Exactly solvable pieces for the SU(3) Heisenberg model on a 1/8-depleted square lattice, J = (1/2, 3/4, 1)

SU(3) spins, each with three colours, sit on an infinite square lattice with 1/8 of its sites removed. Its 2D cell has seven sites (A1, A2, B, C1 to C4), and C3(0,1) is C3 shifted by (0,1) cells. Each cell's twelve bonds form three symmetry classes:
class 1, J₁ = 1/2: A1–C1, A1–C2, A2–C3, A2–C4 (making three-site paths)
class 2, J₂ = 3/4: B–C1, B–C2, B–C3(0,1), B–C4(0,1) (making four-arm stars)
class 3, J₃ = 1: A1–C3, A1–C4(−1,0), A2–C1, A2–C2(1,0) (making three-site paths)
H = Σ J Pᵢⱼ counts each bond once, and Pᵢⱼ swaps two sites' colours. Bound the ground-state energy per site, e.

Decimal bounds are rounded outwards (lower ones down, upper ones up). Gaps and percentages come from the printed numbers.

Let pₖ be the mean of ⟨P⟩ over class k. The classes have 4/7, 4/7 and 4/7 bonds per site, so e = (2/7)p₁ + (3/7)p₂ + (4/7)p₃. An operator inequality on a small piece, averaged over its symmetry copies, constrains p₁, p₂ and p₃ in any state. Minimizing e under such constraints gives a lower bound. A piece's sites are numbered as listed. The sum C of all swaps within a set equals Σ (column − row) over the boxes of its Young diagram, which has at most three rows, and subsets' diagrams combine by the Littlewood–Richardson rule. Diagrams are given by row lengths, in the order of the C terms.

Single bonds allow −1 ≤ p₁, p₂, p₃ ≤ 1, so e ≥ −9/7, with the optimum p = (−1, −1, −1).

Stars.
(a) On the three-arm star {A1, C1, C3, C4(−1,0)}, P₁₂+P₁₃+P₁₄ = C(1…4) − C(2…4) has minimum −2, at [2,1,1] [2,1] (C = −2, 0), and next −1, at [3,1] [3] (C = 2, 3). Its bonds 1–2 (class 1) and 1–3, 1–4 (class 3) give p₁ + 2p₃ ≥ −2, which the last optimum's −3 violates.
(b) On the four-arm star {B, C1, C2, C3(0,1), C4(0,1)}, P₁₂+P₁₃+P₁₄+P₁₅ = C(1…5) − C(2…5) has minimum −2, at [2,2,1] [2,2] (C = −2, 0) and [3,1,1] [3,1] (C = 0, 2), and next −1, at [4,1] [4] (C = 5, 6). Its four bonds of class 2 give 4p₂ ≥ −2, which the last optimum's −4 violates.
By (a) and (b), e = (2/7)(p₁ + 2p₃) + (3/28)(4p₂) ≥ −4/7 − 3/14 = −11/14, now at p = (0, −1/2, −1).

Complete multipartite pieces.
(c) On the square {A1, A2, C1, C3} (opposite corners first), P₁₃+P₁₄+P₂₃+P₂₄ = C(1…4) − C(3,4) − C(1,2) has minimum −2, at [2,1,1] [2] [1,1] (C = −2, 1, −1) and [2,2] [2] [2] (C = 0, 1, 1), up to swapping like groups of sites, and next 0, for example at [2,1,1] [1,1] [1,1] (C = −2, −1, −1). Its bonds 1–3, 2–4 (class 1) and 1–4, 2–3 (class 3) give 2p₁ + 2p₃ ≥ −2, which the last optimum's −2 just meets.
They gain nothing, as p = (0, −1/2, −1) still satisfies both inequalities kept for these pieces. The other is 2p₁ + 2p₂ ≥ −2, from equal weights on the square {A1, B, C1, C2} (opposite corners first).

Trial states give upper bounds.
A group of n sites, antisymmetrized in n colours, has P = −1 inside. Between groups of n and m sites with s colours in common, ⟨P⟩ = s/(nm).
Colour {A1, C3, C4(−1,0)} with 1,2,3, {A2, C1, C2(1,0)} with 1,2,3 and {B} with 1, and repeat in every cell. Then p₁ = 1/3, p₂ = 1/3 and p₃ = −1, so e ≤ −1/3 < −0.3333.
Random colours have e = 3/7, and the trial state gains 16/21 on that.

Each row keeps the pieces above it, except in the last column. Gaps run from the exact fractions above to the −1/3 of the trial state, relative to that gain.
pieces added | inequalities kept for these pieces (the strongest for each left side) | e ≥ | gap | e ≥ from these and single bonds
single bonds | 6 | −1.2858 | 125% | −1.2858
stars | 9 | −0.7858 | 59% | −0.7858
complete multipartite pieces | 2 | −0.7858 | 59% | −1.0000
The last column also rests on:
  for complete multipartite pieces, e = (3/7)p₂ + (2/7)p₃ + (1/7)(2p₁ + 2p₃) ≥ −3/7 − 2/7 − 2/7 = −1
Of the inequalities kept in all rows together, seven aren't printed above, as no bound in the table needs them.

So −0.7858 ≤ e ≤ −0.3333. The trial state leaves slack 1/3 in (a) and 10/3 in (b). Multiplied by 2/7 and 3/28, that is 21% and 79% of the gap of 19/42. With e ≤ −1/3, single bonds and the lettered inequalities force −0.500 ≤ p₂ ≤ 0.556; p₃ ≤ 0.292.

Varying J₁ alone also uses:
  2p₁ + 2p₂ ≥ −2, as above
The bound is then a broken line:
J₁ | optimal p | e ≥
0 to 1 | (0, −1/2, −1) | −11/14
1 to 7/4 | (−1/2, −1/2, −1/2) | −1/2 − (2/7)J₁
7/4 to 2 | (−1, 0, 0) | −(4/7)J₁